Bound states of a waveguide junction with three leads

· ↑ · · ↑ ·
· A B C D ·
· · E · · ·
· · F G H ·
· I J K L M
N O · P · ↓

A to P are unit squares. Each arrow continues its row or column to infinity. With hard walls, bound the eigenvalues λₙ of −∇² below the continuum.

Bounds are rounded outwards (lower ones down, upper ones up). Gaps and binding energies come from the printed numbers.

The leads are 1 wide, so the continuum's edge is π² = 9.869604. Cutting off the leads and separating these pieces, with Neumann conditions on all sides that aren't entirely wall, can only lower any level that lies below the edge:

piece | size | hard on | levels/π²
A | 1×1 | left, bottom | (1/2)² + (1/2)² = 1/2; too high: (1/2)² + (3/2)² = 5/2
B | 1×1 | top | 0 + (1/2)² = 1/4; too high: 1 + (1/2)² = 5/4
C | 1×1 | bottom, top | too high: 0 + 1 = 1
D | 1×1 | right, bottom | (1/2)² + (1/2)² = 1/2; too high: (1/2)² + (3/2)² = 5/2
E | 1×1 | left, right | too high: 1 + 0 = 1
FGH | 3×1 | left, right | (1/3)² + 0 = 1/9; (2/3)² + 0 = 4/9; too high: 1 + 0 = 1
IJKLM | 5×1 | left, right | (1/5)² + 0 = 1/25; (2/5)² + 0 = 4/25; (3/5)² + 0 = 9/25; (4/5)² + 0 = 16/25; too high: 1 + 0 = 1
NO | 2×1 | left, right, bottom | (1/2)² + (1/2)² = 1/2; too high: 1 + (1/2)² = 5/4
P | 1×1 | left, right, bottom | too high: 1 + (1/2)² = 5/4

With ten values below 1, at most ten levels lie there. Hard walls around FGHJKL (3×2, with 13/36 and 25/36) prove at least two.

Cut each lead off. A hard wall at the cut raises the levels. A Robin wall with the coefficient κ = √(t − ε), where t is that lead's threshold, can only lower any level that lies below the energy ε. With ε at the edge, finite elements (Lehmann–Goerisch from below, Ritz from above) bracket the count:

lead kept, in widths | Robin levels ≥ | hard levels ≤ | count | time
0 | 3.090, 5.898, 7.123, 8.154, 8.289, 8.598, 8.968, 10.21 | 3.099, 6.004, 7.970, 8.534, 8.869, 10.26 | 5 to 7 | 0.6 s
1/2 | 3.095, 5.959, 7.540, 8.436, 8.732, 8.968, 9.115, 10.15 | 3.096, 5.971, 7.696, 8.494, 8.824, 9.650, 9.976 | 6 to 7 | 0.6 s
3/2 | 3.095, 5.964, 7.612, 8.467, 8.779, 9.203, 9.236, 10.03 | 3.096, 5.966, 7.622, 8.474, 8.792, 9.335, 9.371, 10.55 | 7 | 0.7 s

Putting ε at each level gives the lower bounds below, and trial tails that decay at the rate κ give the upper ones. Binding is the edge minus the upper bound.

n | κ | lower | upper | binding/edge | gap/binding
1 | 2.602 | 3.09524 | 3.09526 | 68.6% | 0.00030%
2 | 1.975 | 5.96508 | 5.96516 | 39.6% | 0.0020%
3 | 1.5 | 7.61686 | 7.61734 | 22.8% | 0.021%
4 | 1.182 | 8.47030 | 8.47051 | 14.2% | 0.015%
5 | 1.04 | 8.78546 | 8.78568 | 11.0% | 0.020%
6 | 0.7728 | 9.27186 | 9.27218 | 6.05% | 0.054%
7 | 0.767 | 9.28072 | 9.28105 | 5.96% | 0.056%

So exactly seven levels lie below the edge. The maps give the trial probabilities in percent (uncertified), with the sign of ψ, or ± where both signs matter. Levels 6 and 7 are left out, as nearly degenerate.

n = 1, with under 1% in the leads:
 · <1 <1 <1 <1  ·
 ·  · <1  ·  ·  ·
 ·  · 11 25  8  ·
 · <1 12 33 10 <1
<1 <1  ·  1  ·  ·

n = 2, with under 1% in the leads:
  ·  <1  <1  <1  <1   ·
  ·   ·  −1   ·   ·   ·
  ·   · −20  ±7 +15   ·
  ·  −2 −20  ±8 +24  +3
 <1  <1   ·  <1   ·   ·

n = 3, with 4% in the leads:
  · +19 +52  +8  +1   ·
  ·   · +13   ·   ·   ·
  ·   ·  +1  <1  <1   ·
  ·  <1  −1  −1  <1  <1
 <1  <1   ·  <1   ·   ·

n = 4, with 2% in the leads:
  ·  <1  <1  <1  <1   ·
  ·   ·  −1   ·   ·   ·
  ·   ·  −4  −8  ±1   ·
  · +31 +12  ±1  +5  +4
 +5 +26   ·  <1   ·   ·

n = 5, with 3% in the leads:
  ·  +1  +1  +1  <1   ·
  ·   ·  −3   ·   ·   ·
  ·   · −16  −8  −7   ·
  ·  −1  ±3 +35  ±5  −6
 <1  −1   ·  +9   ·   ·